Ranking 4 shapes of H₇⁶⁺

Shape I: Sites 1–7 are fixed at (0,0,1), (0,1,1), (1,0,1), (1,1,0), (1,1,1), (2,1,0) and (2,1,1), in units of 2.8.
Shape II: Sites 1–7 are fixed at (0,1,0), (1,0,0), (1,1,0), (1,1,1), (1,1,2), (1,2,2) and (2,1,2), in units of 2.8.
Shape III: Sites 1–7 are fixed at (0,0,0), (0,1,0), (1,0,0), (1,1,0), (1,1,1), (1,2,1) and (2,1,1), in units of 2.8.
Shape IV: Sites 1–7 are fixed at (0,1,1), (1,0,0), (1,0,1), (1,1,1), (1,1,2), (1,2,2) and (2,1,1), in units of 2.8.
Each site holds a proton. An electron in ℝ³ has H = −½Δ − Σ Zᵢ/rᵢ in atomic units, Zᵢ being the 7 charges and rᵢ its distances to them. How do I, II, III and IV rank by the ground energy E, and by E + U with the nuclear repulsion U?

Bounds are rounded outwards (lower ones down, upper ones up). Differences and the percentage come from the printed bounds.

First, each one's point group, its repulsion, and the upper bound from an atomic orbital exp(−Zᵢrᵢ) on the best site:
I (C₂): U = 8/2.8 + 7/√15.68 + 2/√23.52 + 1/5.6 + 2/√39.2 + 1/√47.04 is in [5.681115, 5.681116]. Site 5 feels the potential 4/2.8 + 2/3.96 ≈ 1.93, and gives E ≤ −2.41.
II (C₂h): U = 6/2.8 + 6/√15.68 + 1/5.6 + 4/√39.2 + 2/√47.04 + 2/√62.72 is in [5.019678, 5.019679]. Site 4 feels the potential 2/2.8 + 4/3.96 ≈ 1.72, and gives E ≤ −2.21.
III (Cs): U = 7/2.8 + 7/√15.68 + 3/√23.52 + 2/√39.2 + 2/√47.04 is in [5.497400, 5.497401]. Site 4 feels the potential 3/2.8 + 3/3.96 ≈ 1.83, and gives E ≤ −2.31.
IV (C₂v): U = 6/2.8 + 7/√15.68 + 4/√23.52 + 1/5.6 + 2/√39.2 + 1/√62.72 is in [5.359688, 5.359689]. Site 4 feels the potential 4/2.8 + 2/3.96 ≈ 1.93, and gives E ≤ −2.41.

By Lieb's monotonicity theorem, E can't fall if none of the 21 distances shrinks. No matching of equal nuclei does that for any two of I, II, III and IV.

Write E = −k²/2. Relative to −½Δ + k²/2, each k/rᵢ has the eigenvalue 1/n on the nth shell of Sturmians (hydrogen orbitals with exponent k) about its site. Raising these to 1/(N+1) past shell N can only strengthen the attraction, and dropping them only weaken it, so finite matrices enclose E (Birman–Schwinger). The table has these enclosures, and how many of the 6 pairs they order.
N | I | II | III | IV | by E | by E+U | time
2 | [−4.52, −1.28] | [−4.51, −1.14] | [−4.52, −1.25] | [−4.51, −1.23] | 0 | 0 | 0.2 s
4 | [−2.73, −2.07] | [−2.64, −1.75] | [−2.70, −2.00] | [−2.70, −2.00] | 0 | 0 | 0.2 s
6 | [−2.56, −2.45] | [−2.35, −2.13] | [−2.51, −2.37] | [−2.52, −2.38] | 3 | 4 | 0.4 s
8 | [−2.536, −2.503] | [−2.304, −2.246] | [−2.480, −2.444] | [−2.495, −2.458] | 5 | 6 | 1.1 s
10 | [−2.530, −2.514] | [−2.293, −2.266] | [−2.473, −2.455] | [−2.488, −2.469] | 5 | 6 | 3.8 s

N = 10 leaves open III/IV in E. The ground state is invariant under its point group, and the same shells give a floor ρ under the second invariant level. So an invariant Gaussian trial function with variance σ² has Temple's E ≥ ⟨H⟩ − σ²/(ρ − ⟨H⟩).
III: 472 functions (36 s) give E ≤ ⟨H⟩ ≤ −2.466325 and σ² ≤ 2.93×10⁻⁵; with ρ = −2.24, E(III) ≥ −2.466325 − 2.93×10⁻⁵/0.226325 ≥ −2.46646.
IV: 306 functions (28 s) give E ≤ ⟨H⟩ ≤ −2.4807938 and σ² ≤ 2.30×10⁻⁵; with ρ = −2.06, E(IV) ≥ −2.4807938 − 2.30×10⁻⁵/0.4207938 ≥ −2.480849.

With the best bounds above, the differences in E are IV − I in [0.033, 0.050], III − IV in [0.01433, 0.01453] and II − III in [0.173, 0.201]. So I < IV < III < II. The widest enclosure is 12% of the least difference between I and II, 0.221. Despite a smaller U, IV binds the electron better than III. The differences in E + U are IV − II in [0.125, 0.153], III − IV in [0.15204, 0.15224] and I − III in [0.120, 0.137]. So II < IV < III < I.